The saturation field of a Heisenberg magnet on a graph of six sites and seven bonds

Site i has spin sᵢ and spin vector Sᵢ (ħ = 1). When −BΣᵢ Sᵢᶻ is added, the fully polarized state is a ground state exactly when B ≥ B*. Enclose B* for
  (a) H = S₁·S₂ + 3S₁·S₃ + 3S₂·S₃ + S₃·S₄ + 3S₃·S₅ + 3S₃·S₆ + S₅·S₆, with all spins 1
  (b) H = S₁·S₂ + S₁·S₃ + S₂·S₃ + S₃·S₄ + S₃·S₅ + S₃·S₆ + S₅·S₆, with spin 3/2 on sites 1, 2, 3, 5 and 6; 1/2 on site 4
  (c) H = 3S₁·S₂ + 2S₁·S₃ + 2S₂·S₃ + 3S₃·S₄ + 2S₃·S₅ + 2S₃·S₆ + 3S₅·S₆, with all spins 1/2
  (d) H = S₁·S₂ + S₁·S₃ + S₂·S₃ + S₃·S₄ + S₃·S₅ + S₃·S₆ + S₅·S₆, with all spins 1/2

Bounds are rounded outwards (lower ones down, upper ones up). Percentages come from the rounded numbers as printed.

(a) Put nᵢ = sᵢ − Sᵢᶻ ≥ 0 and let J be the couplings. Counted from the polarized state, the energy is Σ Jnᵢnⱼ + Σ (B − Σⱼ Jsⱼ)nᵢ plus the transverse exchange. With |A|² = A†A, that exchange is the cross part of W/2, where
  W = (1/15)|S₃⁺ + 15S₄⁺|² + (1/12)|12S₁⁺ + S₂⁺ + 3S₃⁺|² + (11/156)|13S₂⁺ + 3S₃⁺|² + (1/12)|3S₃⁺ + 12S₅⁺ + S₆⁺|² + (11/156)|3S₃⁺ + 13S₆⁺|² + (32/195)|S₃⁺|².
The rest of W is Σ κᵢSᵢ⁻Sᵢ⁺, and Sᵢ⁻Sᵢ⁺ = nᵢ(2sᵢ + 1 − nᵢ) ≤ 2sᵢnᵢ. Both W and Σ Jnᵢnⱼ are nonnegative and can be dropped. So no number of flips lowers the energy once B ≥ Σⱼ Jsⱼ + κᵢsᵢ at every site:
site | Σⱼ Jsⱼ | κᵢ | field
1 | 4 | 12 | 16
2 | 4 | 1/12 + 143/12 = 12 | 16
3 | 13 | 1/15 + 3/4 + 33/52 + 3/4 + 33/52 + 32/195 = 3 | 16
4 | 1 | 15 | 16
5 | 4 | 12 | 16
6 | 4 | 1/12 + 143/12 = 12 | 16
So B* ≤ 16.

One magnon, made by Σ uᵢSᵢ⁻, lowers the energy if B < Σ Jsᵢsⱼ(uᵢ − uⱼ)²/Σ sᵢuᵢ². With u = (−2, −2, 8, −1, −2, −2),
  B* ≥ [12·10² + 9²]/[4·2² + 8² + 1²] = 427/27 ≥ 15.8148.

Hence 15.8148 ≤ B* ≤ 16, a gap of 1.2% of the lower bound. Numerically (uncertified) B* ≈ 15.8655, so the upper bound has 73% of the slack.

(b) Now
  W = (1/13)|S₃⁺ + 13S₄⁺|² + (1/30)|10S₁⁺ + 3S₂⁺ + 3S₃⁺|² + (7/390)|13S₂⁺ + 3S₃⁺|² + (1/78)|6S₃⁺ + 13S₅⁺ + 13S₆⁺|² + (7/6)|S₅⁺ − S₆⁺|².
It is enough that B reach these fields:
site | Σⱼ Jsⱼ | κᵢ | field
1 | 3 | 10/3 | 8
2 | 3 | 3/10 + 91/30 = 10/3 | 8
3 | 13/2 | 1/13 + 3/10 + 21/130 + 6/13 = 1 | 8
4 | 3/2 | 13 | 8
5 | 3 | 13/6 + 7/6 = 10/3 | 8
6 | 3 | 13/6 + 7/6 = 10/3 | 8
So B* ≤ 8.

With u = (−1, −1, 4, −1, −1, −1),
  B* ≥ [(39/4)·5²]/[(13/2)·1² + (3/2)·4²] = 975/122 ≥ 7.9918.

Hence 7.9918 ≤ B* ≤ 8, a gap of 0.10% of the lower bound. Numerically B* ≈ 8.00000, so the lower bound has all of the slack.

(c) Now
  W = (3/14)|2S₃⁺ + 7S₄⁺|² + (1/34)|17S₁⁺ + 6S₂⁺ + 4S₃⁺|² + (11/782)|23S₂⁺ + 4S₃⁺|² + (1/34)|4S₃⁺ + 17S₅⁺ + 6S₆⁺|² + (11/782)|4S₃⁺ + 23S₆⁺|² + (81/322)|S₃⁺|².
It is enough that B reach these fields:
site | Σⱼ Jsⱼ | κᵢ | field
1 | 5/2 | 17/2 | 27/4
2 | 5/2 | 18/17 + 253/34 = 17/2 | 27/4
3 | 11/2 | 6/7 + 8/17 + 88/391 + 8/17 + 88/391 + 81/322 = 5/2 | 27/4
4 | 3/2 | 21/2 | 27/4
5 | 5/2 | 17/2 | 27/4
6 | 5/2 | 18/17 + 253/34 = 17/2 | 27/4
So B* ≤ 27/4.

With u = (−1, −1, 6, −2, −1, −1),
  B* ≥ [2·7² + (3/4)·8²]/[2·1² + (1/2)·6² + (1/2)·2²] = 73/11 ≥ 6.6363.

Hence 6.6363 ≤ B* ≤ 6.75, a gap of 1.7% of the lower bound. Numerically B* ≈ 6.6458, so the upper bound has 92% of the slack.

(d) Now
  W = (1/5)|S₃⁺ + 5S₄⁺|² + (1/4)|4S₁⁺ + S₂⁺ + S₃⁺|² + (3/20)|5S₂⁺ + S₃⁺|² + (1/10)|2S₃⁺ + 5S₅⁺ + 5S₆⁺|² + (3/2)|S₅⁺ − S₆⁺|².
It is enough that B reach these fields:
site | Σⱼ Jsⱼ | κᵢ | field
1 | 1 | 4 | 3
2 | 1 | 1/4 + 15/4 = 4 | 3
3 | 5/2 | 1/5 + 1/4 + 3/20 + 2/5 = 1 | 3
4 | 1/2 | 5 | 3
5 | 1 | 5/2 + 3/2 = 4 | 3
6 | 1 | 5/2 + 3/2 = 4 | 3
So B* ≤ 3.

With u = (−1, −1, 5, −1, −1, −1),
  B* ≥ [(5/4)·6²]/[(5/2)·1² + (1/2)·5²] = 3. The bounds meet, so B* = 3.